An exciton in a spherical nanocrystal

An electron (1) and a hole (2) have the mass ratio m₂/m₁ = 1.5. In excitonic units, without image forces, H = −0.3∇₁² − 0.2∇₂² − 1/r₁₂, in the continuum ball r < 0.25, with ψ = 0 at its wall. Enclose E, the lowest L = 0 level.

Bounds are rounded outwards (lower ones, floors and orbital energies down, and upper ones and Ritz values up). Gaps and differences come from the printed numbers.

With T₁ and T₂ the kinetic terms, 0.1T₁ + 0.005T₂ − 1/r₁₂ is hydrogen-like with 1/μ = 0.062, so it's at least −μ/2 ≥ −8.1. The rest, with 0.9T₁ and 0.995T₂, has independent particles. Their orbitals, bounded by local energies and named as in hydrogen, put floors under the first levels. The last column is an estimate from above, from the largest basis below.
level | orbitals | their energies | floor | Ritz value
1 | 1s 1s | 42.6, 31.4 | 65.9 | 71.7
2 | 2p 2p | 87.2, 64.2 | 143.3 | 153.9
3 | 1s 2s | 42.6, 125.6 | 160.1 | 166.5
4 | 2s 1s | 170.5, 31.4 | 193.8 | 213.9
5 | 3d 3d | 143.4, 105.7 | 241.0 | 258.3
Given a floor ρ under level 2, Temple's inequality is E ≥ ⟨H⟩ − variance/(ρ − ⟨H⟩) for ⟨H⟩ < ρ. Lehmann's method optimizes it, and can use any later floor that exceeds the previous level's Ritz value, as at levels 2, 3, 4 and 5.

Let x₁, x₂ and x₁₂ be the distances in units of the radius. Trial functions are (1 − x₁)(1 − x₂) times a polynomial Q in them.
Q = 1 has, in the unit ball, ⟨−½∇₁²⟩ = 5, ⟨−½∇₂²⟩ = 5 and ⟨1/x₁₂⟩ = 25/14. In H these count 9.6, 6.4 and −4 times. So ⟨H⟩ ≈ 48.00 + 32.00 − 7.14, and E ≤ 72.9. With variance 693.5, Temple subtracts 693.5/70.44: E ≥ 63.0, which is weaker than level 1's floor.
Q = 4 − x₁₂ has ⟨−½∇₁²⟩ = 2937/584, ⟨−½∇₂²⟩ = 2937/584 and ⟨1/x₁₂⟩ = 29485/15184. So ⟨H⟩ ≈ 48.28 + 32.19 − 7.77, and E ≤ 72.7. With variance 528.6, Temple subtracts 528.6/70.6: E ≥ 65.2, which is weaker than level 1's floor.
Q = 20 + 27x₁ + 26x₂ − 7x₁₂ − 24x₁² − 2x₁x₂ − 25x₂² − x₁x₁₂ + x₂x₁₂ + 2x₁₂² has ⟨−½∇₁²⟩ ≈ 4.94301, ⟨−½∇₂²⟩ ≈ 4.94449 and ⟨1/x₁₂⟩ ≈ 1.85665. So ⟨H⟩ ≈ 47.45 + 31.64 − 7.43, and E ≤ 71.7. With variance 5.101, Temple subtracts 5.101/71.64: E ≥ 71.5.

All Q up to a given degree, with gaps relative to ⟨1/r₁₂⟩ ≈ 7.44:
degree | functions | level whose floor is used | Lehmann lower | Ritz upper | relative gap | seconds, given the integrals
0 | 1 | 2 | 63.0 | 72.9 | 1.3 | 0.006
1 | 4 | 2 | 67.2 | 72.53 | 0.72 | 0.01
2 | 10 | 2 | 71.627 | 71.6705 | 0.0058 | 0.02
3 | 20 | 5 | 71.658 | 71.6687 | 0.0014 | 0.02
4 | 35 | 5 | 71.666626 | 71.666718 | 1.2e-5 | 0.02
5 | 56 | 5 | 71.666685 | 71.6667095 | 3.3e-6 | 0.02
7 | 120 | 5 | 71.6667058 | 71.66670731 | 2.0e-7 | 0.04
9 | 220 | 5 | 71.66670701 | 71.66670726 | 3.4e-8 | 0.09
The first of these printed bounds to beat the floor 65.9 is at degree 1.

At degree 5, keeping only some powers of x₁₂, with the best Ritz value standing for E:
powers | functions | Lehmann | Ritz | E − Lehmann | Ritz − E
0 only | 21 | 71.45 | 71.78 | 0.22 | 0.11
0, 2, 4 | 34 | 71.596 | 71.680 | 0.071 | 0.013
0, 1 | 36 | 71.658 | 71.6698 | 0.0087 | 0.0031

The best function's kinetic energies are 47.46 and 31.65 (uncertified). First-order theory gives π²/0.125 − 1.78607/0.25 ≈ 71.813, which misses a correlation energy of 0.15. As the radius varies:
radius | lower | upper
0.15 | 207.273 | 207.274
0.2 | 114.294 | 114.295
0.25 | 71.666 | 71.667
0.3 | 48.730 | 48.731